Closed-form bounds for 1,3,5-trimethylenebenzene in the Hubbard model

The molecule is C₉H₉, with the SMILES [CH2]c1cc([CH2])cc([CH2])c1. Its nine carbons, numbered in that order, have one π orbital each, and the nine bonds are 1–2–3–4–5, 6–7–8, 2–9, 4–6 and 7–9. The Hamiltonian is H = −t Σ hᵢⱼ + U Σ nᵢ↑nᵢ↓, where hᵢⱼ = Σσ (c†ᵢσ cⱼσ + h.c.) hops along a bond. Here t = 1 and U = 3, so energies are in units of t.

We bracket E₀, the lowest energy of this finite lattice model with nine π electrons, from the bond graph and its spectrum. Working figures are rounded, while bounds come from interval arithmetic.

Bounds are rounded outwards (lower ones down, upper ones up), and working figures to the nearest. Gaps and percentages come from the printed bounds, and a percentage after “at least” is rounded down.

The graph is bipartite, with the six atoms 1, 3, 5, 6, 8 and 9 on one sublattice and three on the other, so by Lieb's theorem the ground state has spin 3/2. Its adjacency matrix A has three zero eigenvalues, and the others are ±x, where y = x² solves y³ − 9y² + 24y − 20 = 0. So x = 2.2361 and 1.4142 (twice). Dropping the repulsion gives E₀ ≥ −2Σx ≥ −10.129.

At half filling the repulsion equals 1.5Σ(nᵢ − 1)². Shared equally among each atom's bonds, it leaves 9 dimers, whose lowest states are singlets at w/2 − √(w²/4 + 4), with w the mean of 3/degree over the two ends.

degrees | bonds | w | energy ≥
1 and 3 | 3 | 2 | −1.2361
2 and 3 | 6 | 5/4 | −1.4704

These add up to −12.5307, worse than dropping the repulsion. Give each atom all of its repulsion and half of each hop. Its d neighbours act as one orbital with hopping √d/2, so that star's lowest energy is 0.75 − √(0.5625 + d). With three of degree 1, three of degree 2 and three of degree 3, E₀ ≥ −3×0.5000 − 3×0.8508 − 3×1.1375 = −7.4649.

Langer and Mattis's bound splits H − 6.75 by spin, into two copies of Tσ + 0.75Σsᵢ(nᵢσ − ½), where Tσ is one spin's hopping and sᵢ = 2nᵢ,−σ − 1 = ±1 is conserved. With s the diagonal matrix of those signs, each is at least −½tr√(A² + 0.5625 − 0.75(As + sA)). Changing sign on one sublattice reverses only the last term, so by concavity it can be dropped:
E₀ ≥ 6.75 − tr√(A² + 0.5625) ≈ 6.75 − 2(2.3585 + 2×1.6008) − 3×0.75 = −6.6202, and the certified bound is E₀ ≥ −6.621.

For upper bounds, let the two spins fill the negative levels of −A with opposite staggered potentials ±Δ. At Δ = 1, with ω = √(x² + Δ²), each eigenvalue ±x contributes −x²/ω to the hopping energy and Δ/ω to the total staggered moment.

x | eigenvalues | ω | x²/ω | Δ/ω
2.2361 | 2 | 2.4495 | 2.0413 | 0.4082
1.4142 | 4 | 1.7320 | 1.1547 | 0.5774
0.0000 | 3 | 1.0000 | 0.0000 | 1.0000

The hopping energy is −8.7014, and the moment per atom is m = 0.68067. Each atom's double occupancy is (1 − mᵢ²)/4, and uneven moments only lower the total, so this spin-density wave's repulsion is at most 6.75(1 − m²) ≈ 3.6226, and E₀ ≤ −5.078. A self-consistent unrestricted determinant reaches −5.190, with |n↑ − n↓| = 0.82 (1, 5, 8), 0.66 (3, 6, 9) and 0.48 (2, 4, 7) on the atoms in brackets.

A product of singlets puts the six-electron ground state on the hexagon {2, 3, 4, 6, 7, 9} (at most −4.4333), and leaves one electron on each of atoms 1, 5 and 8. The other three bonds average to zero, so E₀ ≤ −4.433.

With the unrestricted determinant, −6.621 ≤ E₀ ≤ −5.190, a gap of 28% of that state's binding energy from separate atoms. A Lanczos vector over 7056 determinants reaches −5.761, so at least 39% of that gap is on the upper side. Redoing the closed-form constructions at other U gives:

U | E₀ ≥ | ≤ spin-density wave | ≤ product of singlets | gap to the best of these
0.5 | −9.409 | −9.143 | −7.275 | 2.9%
1 | −8.745 | −8.193 | −6.601 | 6.7%
2 | −7.583 | −6.461 | −5.409 | 17%
4 | −5.828 | −4.080 | −3.668 | 43%
8 | −3.798 | −2.193 | −2.048 | 73%
16 | −2.136 | −1.117 | −1.060 | 91%